The hyperfine ground state of a quantum dot with 262 nuclei

A spin 1/2, S₁, has H = Σ A S₁·I (model values, MHz) with 12 × ⁷⁵As (I = 3/2, A = 40), 50 × ¹¹⁵In (I = 9/2, A = 24), 100 × ¹¹⁵In (I = 9/2, A = 6) and 100 × ¹¹⁵In (I = 9/2, A = 2). Bound the lowest energy E₀.

Bounds are rounded outwards (lower ones down, upper ones up), term by term in the sums for δ and for the coupled state. Errors come from the printed bounds.

E₀ is at least the sum of the minima of H's parts, and for spins a ≤ b a dot product lies between −a(b+1) and ab. Nucleus by nucleus, E₀ ≥ −12×40×(1/2)×(3/2 + 1) − 50×24×(1/2)×(9/2 + 1) − 100×6×(1/2)×(9/2 + 1) − 100×2×(1/2)×(9/2 + 1) = −6100.

Call the groups' total spins S₂ to S₅. A star of bonds has no sign problem, so by Perron–Frobenius the ground state has each at its largest size, K = 12×3/2 = 18 for S₂, 50×9/2 = 225 for S₃, 100×9/2 = 450 for S₄ and 100×9/2 = 450 for S₅. Lieb–Mattis gives its total spin, S = |18 + 225 + 450 + 450 − 1/2| = 2285/2. The collinear state gives E₀ ≤ −(1/2)×(40×18 + 24×225 + 6×450 + 2×450) = −4860, and group by group E₀ ≥ −40×(1/2)×(18 + 1) − 24×(1/2)×(225 + 1) − 6×(1/2)×(450 + 1) − 2×(1/2)×(450 + 1) = −4896.

Slice the couplings into nested layers, each with one coupling to a sum of spins S(…):
  16 S₁·S₂ ≥ −16×(1/2)×(18 + 1) = −152
  18 S₁·S(2,3) ≥ −18×(1/2)×(243 + 1) = −2196
  4 S₁·S(2,3,4) ≥ −4×(1/2)×(693 + 1) = −1388
  2 S₁·S(2,3,4,5) ≥ −2×(1/2)×(1143 + 1) = −1144
So E₀ ≥ −4880.

For spin 1/2 and A > 0 the ground state has every group up and the central spin down, mixed with single flip-flops. Its energy is −ΣAK/2 − δ, where the secular equation reads δ = Σ A²K/(2ΣAK + 2δ − A). Here 2ΣAK = 19440 and A²K = 40²×18 = 28800, 24²×225 = 129600, 6²×450 = 16200, 2²×450 = 1800. The right side falls with δ, so upper and lower bounds alternate, starting from half the largest A:
  δ ≤ 20 gives δ ≥ 28800/19440 + 129600/19456 + 16200/19474 + 1800/19478 ≥ 1.481 + 6.661 + 0.831 + 0.092 = 9.065
  δ ≥ 9.065 gives δ ≤ 28800/19418.13 + 129600/19434.13 + 16200/19452.13 + 1800/19456.13 ≤ 1.484 + 6.669 + 0.833 + 0.093 = 9.079
So E₀ ≥ −(19440/4 + 9.079) = −4869.079, and E₀ ≤ −4869.065.

From above, couple spins of sizes a and b to c (a ⊗ b → c), step by step. In a coupled state Sᵢ acts as gᵢS(X) (projection theorem), with g = 1 at first. Joining X to Y adds the energy G times the product S(X)·S(Y), where G = Σ A gᵢgⱼ over the bonds between them:
  Align S(2,3,4) to 693: g = 2/77 for spin 18, 25/77 for spin 225 and 50/77 for spin 450.
  S₁ with S(2,3,4), 1/2 ⊗ 693 → 1385/2: product (480248.75 − 0.75 − 480942)/2 = −347, G = 40×(2/77) + 24×(25/77) + 6×(50/77) = 140/11, energy −48580/11; g scales by (0.75 − 347)/480248.75 = −1/1387 and 1388/1387.
  S(1,2,3,4) with S₅, 1385/2 ⊗ 450 → 2285/2: product (1306448.75 − 480248.75 − 202950)/2 = 311625, G = 2×(−1/1387) = −2/1387, energy < −449.35.
So E₀ ≤ −48580/11 − 449.35 < −4865.7, with S = 2285/2.

Diagonalizing 5 states certifies −4869.0772 ≤ E₀ ≤ −4869.0771 MHz. Measured from the upper end, and relative to the 9.0771 that it gains below the collinear state, the errors are 13561% for nuclei, 297% for groups, 120% for layers, 0.021% for δ's lower bound on E₀ and 37% for the coupled state. At total Sᶻ = 2285/2, ⟨Sᶻ⟩ ≈ −0.499 for S₁, 18.000 for S₂, 224.999 for S₃, 450.000 for S₄ and 450.000 for S₅.